Anticommuting sets for the XYZ model on a triangle with a tail

Each site has a spin ½ with Pauli matrices X, Y, Z, and a string is a product of these. Enclose the lowest eigenvalue E₀ of
  (a) H = −X₁X₂ − 2X₁X₃ − 2X₂X₃ − X₃X₄ − Y₁Y₂ − Y₁Y₃ − Y₂Y₃ − 2Y₃Y₄ + 2Z₁Z₂ + Z₁Z₃ + 2Z₂Z₃ + 2Z₃Z₄
  (b) H = 3X₁X₂ + 3X₁X₃ + 2X₂X₃ + 3X₃X₄ + Y₁Y₂ + Y₁Y₃ + 2Y₂Y₃ + 3Y₃Y₄ + Z₁Z₂ + Z₁Z₃ + 3Z₂Z₃ + 3Z₃Z₄

Bounds are rounded outwards (lower ones down, upper ones up). Percentages come from the rounded numbers as printed.

(a) Giving each term its own lowest eigenvalue, E₀ ≥ −18. These terms anticommute:
  X₁X₂ with Y₁Y₃, Y₂Y₃, Z₁Z₃, Z₂Z₃
  X₁X₃ with Y₁Y₂, Y₂Y₃, Y₃Y₄, Z₁Z₂, Z₂Z₃, Z₃Z₄
  X₂X₃ with Y₁Y₂, Y₁Y₃, Y₃Y₄, Z₁Z₂, Z₁Z₃, Z₃Z₄
  X₃X₄ with Y₁Y₃, Y₂Y₃, Z₁Z₃, Z₂Z₃
  Y₁Y₂ with Z₁Z₃, Z₂Z₃
  Y₁Y₃ with Z₁Z₂, Z₂Z₃, Z₃Z₄
  Y₂Y₃ with Z₁Z₂, Z₁Z₃, Z₃Z₄
  Y₃Y₄ with Z₁Z₃, Z₂Z₃
A sum Σ aP of mutually anticommuting strings squares to Σ a², so it is at least −√(Σ a²). Splitting the terms into such groups,
  2Z₁Z₂ − 2X₂X₃ − Y₁Y₃ ≥ −√(4 + 4 + 1) = −3
  −2X₁X₃ + 2Z₂Z₃ − 2Y₃Y₄ ≥ −√(4 + 4 + 4) = −2√3
  Z₁Z₃ − X₃X₄ ≥ −√(1 + 1) = −√2
  −Y₂Y₃ + 2Z₃Z₄ ≥ −√(1 + 4) = −√5
  −X₁X₂ − Y₁Y₂ ≥ −2 (term by term)
and E₀ ≥ −5 − √2 − 2√3 − √5 ≥ −12.1144.

Putting a = ⟨P⟩ gives Σ⟨P⟩² ≤ 1 on any such set. These inequalities can be added with weights, even where the sets overlap. The weighted sets
  1 × {X₂X₃, Y₁Y₂, Z₁Z₃}
  1 × {X₁X₂, Y₁Y₃, Z₂Z₃}
  2 × {X₂X₃, Y₁Y₃, Z₁Z₂}
  1 × {X₃X₄, Y₂Y₃, Z₁Z₃}
  2 × {X₁X₃, Y₂Y₃, Z₃Z₄}
  2 × {X₁X₃, Y₃Y₄, Z₂Z₃}
add up to ⟨X₁X₂⟩² + 4⟨X₁X₃⟩² + 3⟨X₂X₃⟩² + ⟨X₃X₄⟩² + ⟨Y₁Y₂⟩² + 3⟨Y₁Y₃⟩² + 3⟨Y₂Y₃⟩² + 2⟨Y₃Y₄⟩² + 2⟨Z₁Z₂⟩² + 2⟨Z₁Z₃⟩² + 3⟨Z₂Z₃⟩² + 2⟨Z₃Z₄⟩² ≤ 9. By Cauchy–Schwarz, with each squared coupling divided by its coefficient in that sum,
  ⟨H⟩² ≤ 9·(1 + 4/4 + 4/3 + 1 + 1 + 1/3 + 1/3 + 4/2 + 4/2 + 1/2 + 4/3 + 4/2) = 249/2,
so E₀ ≥ −√498/2 ≥ −11.1580.

For an upper bound, start from the state with Z₁Z₂ = Z₃Z₄ = −1, Y₁Y₂ = Y₃Y₄ = 1. With c = cos θ and s = sin θ, U = exp(iθG/2) has U†PU = cP + i·sPG if P anticommutes with G. Apply U in turn for
  G = X₁Z₃Y₄, c₁ = 15/17, s₁ = 8/17
  G = X₁Z₂Y₃, c₂ = 12/13, s₂ = −5/13
Only products of the fixed strings have nonzero means in the starting state, so ⟨X₁X₂⟩ = ⟨X₃X₄⟩ = c₂ = 12/13, ⟨X₁X₃⟩ = s₁c₂ = 96/221, ⟨X₂X₃⟩ = s₁ = 8/17, ⟨Y₁Y₂⟩ = ⟨Y₃Y₄⟩ = c₁ = 15/17, ⟨Y₁Y₃⟩ = −c₁s₂ = 75/221, ⟨Y₂Y₃⟩ = −s₂ = 5/13, ⟨Z₁Z₂⟩ = ⟨Z₃Z₄⟩ = −c₁c₂ = −180/221, ⟨Z₁Z₃⟩ = 0, ⟨Z₂Z₃⟩ = s₁s₂ = −40/221. This gives ⟨H⟩ = −12/13 − 2·(96/221) − 2·(8/17) − 12/13 − 15/17 − 75/221 − 5/13 − 2·(15/17) + 2·(−180/221) + 2·(−40/221) + 2·(−180/221) = −181/17 ≤ −10.6470.

Hence −11.1580 ≤ E₀ ≤ −10.6470, a gap of 4.8% of the trial energy's depth below the spectrum's mean (at 0). Numerically (uncertified) E₀ ≈ −10.6883, so the lower bound has 92% of the slack. In the numerical ground state the sets have Σ⟨P⟩² ≈ 1.00, 1.00, 1.00, 1.00, 1.00, 1.00. Equality in the bound would need, among other things, ⟨Z₂Z₃⟩ ≈ −0.54, ⟨Z₁Z₃⟩ ≈ −0.40 and ⟨Z₁Z₂⟩ ≈ −0.81, where that state has −0.26, 0.04 and −0.77.

(b) Term by term, E₀ ≥ −26. Grouping the terms,
  3X₁X₃ + 3Z₂Z₃ + 3Y₃Y₄ ≥ −√(9 + 9 + 9) = −3√3
  2X₂X₃ + Y₁Y₃ + 3Z₃Z₄ ≥ −√(4 + 1 + 9) = −√14
  Z₁Z₃ + 2Y₂Y₃ + 3X₃X₄ ≥ −√(1 + 4 + 9) = −√14
  3X₁X₂ + Z₁Z₂ + Y₁Y₂ ≥ −5 (term by term)
and E₀ ≥ −5 − 3√3 − 2√14 ≥ −17.6795.

The weighted sets
  1 × {X₂X₃, Y₁Y₂, Z₁Z₃}
  3 × {X₁X₂, Y₁Y₃, Z₂Z₃}
  1 × {X₂X₃, Y₁Y₃, Z₁Z₂}
  1 × {X₃X₄, Y₁Y₃, Z₂Z₃}
  2 × {X₃X₄, Y₂Y₃, Z₁Z₃}
  3 × {X₁X₃, Y₂Y₃, Z₃Z₄}
  2 × {X₁X₃, Y₃Y₄, Z₂Z₃}
  1 × {X₂X₃, Y₃Y₄, Z₁Z₃}
add up to 3⟨X₁X₂⟩² + 5⟨X₁X₃⟩² + 3⟨X₂X₃⟩² + 3⟨X₃X₄⟩² + ⟨Y₁Y₂⟩² + 5⟨Y₁Y₃⟩² + 5⟨Y₂Y₃⟩² + 3⟨Y₃Y₄⟩² + ⟨Z₁Z₂⟩² + 4⟨Z₁Z₃⟩² + 6⟨Z₂Z₃⟩² + 3⟨Z₃Z₄⟩² ≤ 14. By Cauchy–Schwarz,
  ⟨H⟩² ≤ 14·(9/3 + 9/5 + 4/3 + 9/3 + 1 + 1/5 + 4/5 + 9/3 + 1 + 1/4 + 9/6 + 9/3) = 8351/30,
so E₀ ≥ −16.6844.

For an upper bound, start from the state with X₁X₂ = Y₁Y₂ = X₃X₄ = Y₃Y₄ = −1. Apply U for
  G = Z₂X₃Y₄, c₁ = 40/41, s₁ = −9/41
Then ⟨X₁X₂⟩ = ⟨X₃X₄⟩ = ⟨Y₁Y₂⟩ = ⟨Y₃Y₄⟩ = −c₁ = −40/41, ⟨X₁X₃⟩ = ⟨X₂X₃⟩ = ⟨Y₁Y₃⟩ = ⟨Y₂Y₃⟩ = 0, ⟨Z₁Z₂⟩ = ⟨Z₃Z₄⟩ = −1, ⟨Z₁Z₃⟩ = −s₁ = 9/41, ⟨Z₂Z₃⟩ = s₁ = −9/41. This gives ⟨H⟩ = 3·(−40/41) + 3·(−40/41) − 40/41 + 3·(−40/41) − 1 + 9/41 + 3·(−9/41) + 3·(−1) = −582/41 ≤ −14.1951.

Hence −16.6844 ≤ E₀ ≤ −14.1951, a gap of 18% of the trial energy's depth below the spectrum's mean (at 0). Numerically E₀ ≈ −14.3211, so the lower bound has 95% of the slack. In the ground state the sets have Σ⟨P⟩² ≈ 1.00, 1.00, 1.00, 1.00, 1.00, 1.00, 1.00, 1.00. Equality in the bound would need, among other things, ⟨X₁X₃⟩ ≈ −0.50, ⟨X₂X₃⟩ ≈ −0.56 and ⟨Z₂Z₃⟩ ≈ −0.42, where that state has −0.06, 0.03 and −0.22.